Bose–Hubbard model on the diamond lattice at fixed chemical potential: moment bootstrap

Each site of the infinite diamond lattice holds any number of bosons, n = b†b. A site has 4 neighbours.
H = −Σ_⟨ij⟩ (b_i†b_j + h.c.) + 3 Σ n_i(n_i − 1) − 3 Σ n_i.
Bound e, the lowest energy per site over all particle numbers.

Bounds and proved ranges are rounded outwards (lower ends down, upper ends up). Gaps come from the rounded bounds.

For a first lower bound, dropping (b_i − b_j)†(b_i − b_j) ≥ 0 from every bond leaves 3n(n − 1) − 7n on each site. For n = 0, 1, 2, … this convex function starts 0, −7, −8, −3, 8, so e ≥ −8.

Trial states give the upper bounds −5.561 from a mean-field product with ⟨n⟩ = 1.46 and |⟨b⟩| = 1.12; −5.599 from a product of clusters of 4 sites.

The bootstrap works with the moments of a large periodic lattice's ground state, which stays a ground state when averaged over the space group, complex conjugation and the global phase. Let 1 be a neighbour of site 0, and average over the choices. Then
e = −3⟨n⟩ + 3⟨b†²b²⟩ − 4⟨b₀†b₁⟩.
Minimizing this under constraints that the ground state obeys gives a lower bound. For any operators O, the matrix ⟨O†O′⟩ is positive (positivity), and ⟨[H, O]⟩ = 0 (stationarity). As no O can lower the energy, the matrix G(O, O′) = ½⟨O†[H, O′] + O′†[H, O]⟩ is positive too (stability). For example,
G(b, b) = 3⟨n⟩ − 6⟨b†²b²⟩ + 4⟨b₀†b₁⟩
G(b†, b†) = −3 + 9⟨n⟩ + 6⟨b†²b²⟩ − 4⟨b₀†b₁⟩
G(n, n) = 4⟨b₀†b₁⟩
G(b², b²) = −12⟨b†³b³⟩ + 8⟨b₀†²b₀b₁⟩
G(b†b², b†b²) = −3⟨b†²b²⟩ − 15⟨b†³b³⟩ − 6⟨b†⁴b⁴⟩ + 8⟨b₀†²b₀b₁⟩ + 4⟨b₀†³b₀²b₁⟩
G(b†², b†²) = 72⟨n⟩ + 72⟨b†²b²⟩ + 12⟨b†³b³⟩ − 16⟨b₀†b₁⟩ − 8⟨b₀†²b₀b₁⟩
G(b, b†b²) = −3⟨b†²b²⟩ − 6⟨b†³b³⟩ + 4⟨b₀†²b₀b₁⟩

The first rung is positivity for the operators 1, b₀², b₀³, and b, b† and n on site 0 and its 4 neighbours. Later rungs add stationarity and stability, which grow with the moments in use, and these groups of operators with their adjoints (not counting any that the first rung has):
hops (8 operators): b_i†b_j, n_j on bonds at site 0
far (24 operators): b within two steps
two-step (36 operators): b_i†b_k for two-step paths that contain site 0
cubics (42 operators): b_i, n_i b_i, n_i b_j, b_i†b_j² on the hops' bonds
pairs (17 operators): b_i², b_i b_j there
quartics (25 operators): b_i†²b_i², b_i†²b_i b_j, n_i n_j there
integers: ⟨O†(n₀ − m)(n₀ − m − 1)O′⟩ is positive, for m = 0…3 and O of degree 2 or less
Each dual certificate is checked in interval arithmetic. Its residual is controlled by a priori bounds ⟨b†ᵏbᵏ⟩ ≤ 2.2, 2.6, 2.3, 2.8, … for k = 1, 2, …, which follow from G(bᵏ, bᵏ) ≥ 0.

Each row keeps the earlier constraints. Where there was a choice, the first column shows the gap that each candidate would leave, and the best was taken. Gaps to −5.599 are relative to the size of the best trial state's hopping energy, which is 5.02.
gap if added | added | moments | largest matrix | e ≥ | gap | seconds (other candidates excluded)
– | first rung | 7 | 6 | −8.334 | 54% | 0.03
– | stationarity and stability | 11 | 6 | −8.334 | 54% | 0.03
hops 13%, far 54%, two-step 28%, cubics 18%, pairs 54%, quartics 42%, integers 48% | hops | 32 | 14 | −6.235 | 13% | 0.05
far 13%, two-step 9.3%, cubics 8.6%, pairs 9.9%, quartics 7.8%, integers 13% | quartics | 73 | 39 | −5.989 | 7.8% | 0.09
far 7.7%, two-step 5.4%, cubics 7.0%, pairs 7.8%, integers 7.5% | two-step | 129 | 75 | −5.868 | 5.4% | 0.2
far 5.0%, cubics 4.9%, pairs 5.3%, integers 5.3% | cubics | 193 | 75 | −5.845 | 4.9% | 0.4
far 4.0%, pairs 4.9%, integers 4.8% | far | 245 | 75 | −5.799 | 4.0% | 0.7
pairs 4.0%, integers 4.0% | integers | 251 | 75 | −5.798 | 4.0% | 0.8
– | pairs | 251 | 75 | −5.798 | 4.0% | 1
The last rung has 28 stationarity equations. Its gap is 8.6%* without quartics, 7.2% without stability, 5.0% without two-step, 4.9% without hops, 4.9% without cubics, 4.8% without far, 4.1% without stationarity and still 4.0% without integers or without pairs. An asterisk means that the solver stalled short of the optimum, and the entry is the best that was certified with those constraints or some of them.

Some optimal moments of the first and last rungs follow. They are uncertified, and quantities at an optimum use their unrounded values. Extremizing a moment on the last rung, with the energy held below the best trial state's, proves a range for it. A dash marks a first-rung moment that isn't in e.
moment | first rung | last rung | proved range
⟨n⟩ | 1.67 | 1.48 | 1.36 to 1.58
⟨b†²b²⟩ | 1.11 | 1.26 | 1.00 to 1.46
⟨b₀†b₁⟩ | 1.67 | 1.29 | 1.12 to 1.36
⟨n₀n₁⟩ | – | 2.10 | 1.78 to 2.38
⟨b†³b³⟩ | – | 0.54 | 0.34 to 0.67
At the last optimum, G(b, b†b²)² ≤ G(b, b) G(b†b², b†b²) reads 1.15² ≤ 2.01 × 2.52. The density is strictly between 1 and 2, which excludes a Mott insulator of integer filling. In all, −5.798 ≤ e ≤ −5.599. Fitted to the last rung's moments, the operator A ≈ b₀ + 0.68n₀b₀ − 0.43 Σ_j b_j + 0.05n₀ Σ_j b_j − 0.068 Σ_j n_j b_j has ⟨A†A⟩ = 0.0053 before rounding, against 1.5 for its first term alone, so its square is a nearly tight constraint.

With stationarity, stability, hops, quartics and two-step added, at other chemical potentials:
coefficient of Σ n | e ≥ | trial state's e | ⟨n⟩
0 | −2.23 | −2.00 | 0.66 to 1.09
−3/2 | −3.85 | −3.60 | 0.92 to 1.36
−9/2 | −8.29 | −7.98 | 1.46 to 1.89
−6 | −11.11 | −10.77 | 1.73 to 2.15